Testing the pair occupations of four fermion modes

Let pᵢ = ⟨nᵢ⟩ and pᵢⱼ = ⟨nᵢnⱼ⟩, in percent. Does any state, with any mixture of particle numbers, have these values?
  (a) p₁ = 55, p₂ = 55, p₃ = 55, p₄ = 65, p₁₂ = 25, p₁₃ = 25, p₁₄ = 25, p₂₃ = 25, p₂₄ = 30, p₃₄ = 25
  (b) p₁ = 40, p₂ = 45, p₃ = 60, p₄ = 45, p₁₂ = 35, p₁₃ = 25, p₁₄ = 25, p₂₃ = 30, p₂₄ = 10, p₃₄ = 20
  (c) p₁ = 44, p₂ = 36, p₃ = 44, p₄ = 48, p₁₂ = 8, p₁₃ = 20, p₁₄ = 10, p₂₃ = 6, p₂₄ = 10, p₃₄ = 14
  (d) p₁ = 44, p₂ = 52, p₃ = 38, p₄ = 66, p₁₂ = 32, p₁₃ = 12, p₁₄ = 44, p₂₃ = 0, p₂₄ = 42, p₃₄ = 24

(a) A two-body density matrix must obey the N-representability conditions D, G and Q. Their diagonal parts say that a pair's four outcomes have nonnegative probabilities, pᵢⱼ, pᵢ − pᵢⱼ, pⱼ − pᵢⱼ and 100 − pᵢ − pⱼ + pᵢⱼ:
modes | both | first only | second only | neither
1 2 | 25 | 30 | 30 | 15
1 3 | 25 | 30 | 30 | 15
1 4 | 25 | 30 | 40 | 5
2 3 | 25 | 30 | 30 | 15
2 4 | 30 | 25 | 35 | 10
3 4 | 25 | 30 | 40 | 5
For three modes, the unknown ⟨nᵢnⱼnₖ⟩ cancels between opposite outcomes. All three agree with probability 100 − pᵢ − pⱼ − pₖ + pᵢⱼ + pᵢₖ + pⱼₖ (the T1 condition), and i alone differs with pᵢ − pᵢⱼ − pᵢₖ + pⱼₖ (T2):
modes | agree | each alone differs
1 2 3 | 10 | 30, 30, 30
1 2 4 | 5 | 35, 25, 35
1 3 4 | 0 | 30, 30, 40
2 3 4 | 5 | 25, 35, 35

All pass. But X = n₁ + n₂ + n₃ + n₄ − 2 is a whole number, so X(X − 1)/2 ≥ 0. As n² = n, its mean in percent would be
  300 − 2p₁ − 2p₂ − 2p₃ − 2p₄ + p₁₂ + p₁₃ + p₁₄ + p₂₃ + p₂₄ + p₃₄ = 300 − 110 − 110 − 110 − 130 + 25 + 25 + 25 + 25 + 30 + 25 = −5,
so no state has these values.

(b) For pairs:
modes | both | first only | second only | neither
1 2 | 35 | 5 | 10 | 50
1 3 | 25 | 15 | 35 | 25
1 4 | 25 | 15 | 20 | 40
2 3 | 30 | 15 | 30 | 25
2 4 | 10 | 35 | 35 | 20
3 4 | 20 | 40 | 25 | 15
For triples:
modes | agree | each alone differs
1 2 3 | 45 | 10, 5, 40
1 2 4 | 40 | −10, 25, 45
1 3 4 | 25 | 10, 40, 25
2 3 4 | 10 | 25, 20, 45

The negative entry for modes 1, 2 and 4 rules them out. In another form, X = −n₁ + n₂ + n₄ is a whole number, so X(X − 1)/2 ≥ 0. Its mean in percent would be
  p₁ − p₁₂ − p₁₄ + p₂₄ = 40 − 35 − 25 + 10 = −10,
so no state has these values.

(c) For pairs:
modes | both | first only | second only | neither
1 2 | 8 | 36 | 28 | 28
1 3 | 20 | 24 | 24 | 32
1 4 | 10 | 34 | 38 | 18
2 3 | 6 | 30 | 38 | 26
2 4 | 10 | 26 | 38 | 26
3 4 | 14 | 30 | 34 | 22
For triples:
modes | agree | each alone differs
1 2 3 | 10 | 22, 42, 26
1 2 4 | 0 | 36, 28, 36
1 3 4 | 8 | 28, 20, 44
2 3 4 | 2 | 34, 34, 30

All pass. But X = n₁ + n₂ + n₃ + n₄ − 1 is a whole number, so X(X − 1)/2 ≥ 0. Its mean in percent would be
  100 − p₁ − p₂ − p₃ − p₄ + p₁₂ + p₁₃ + p₁₄ + p₂₃ + p₂₄ + p₃₄ = 100 − 44 − 36 − 44 − 48 + 8 + 20 + 10 + 6 + 10 + 14 = −4,
so no state has these values.

(d) For pairs:
modes | both | first only | second only | neither
1 2 | 32 | 12 | 20 | 36
1 3 | 12 | 32 | 26 | 30
1 4 | 44 | 0 | 22 | 34
2 3 | 0 | 52 | 38 | 10
2 4 | 42 | 10 | 24 | 24
3 4 | 24 | 14 | 42 | 20
For triples:
modes | agree | each alone differs
1 2 3 | 10 | 0, 32, 58
1 2 4 | 56 | 10, 22, 12
1 3 4 | 32 | 12, 46, 10
2 3 4 | 10 | 34, 56, 0

All pass, and a mixture of occupations has these values: 10% 0000, 14% 0010, 12% 0011, 10% 0100, 10% 0101, 12% 1011, 32% 1101.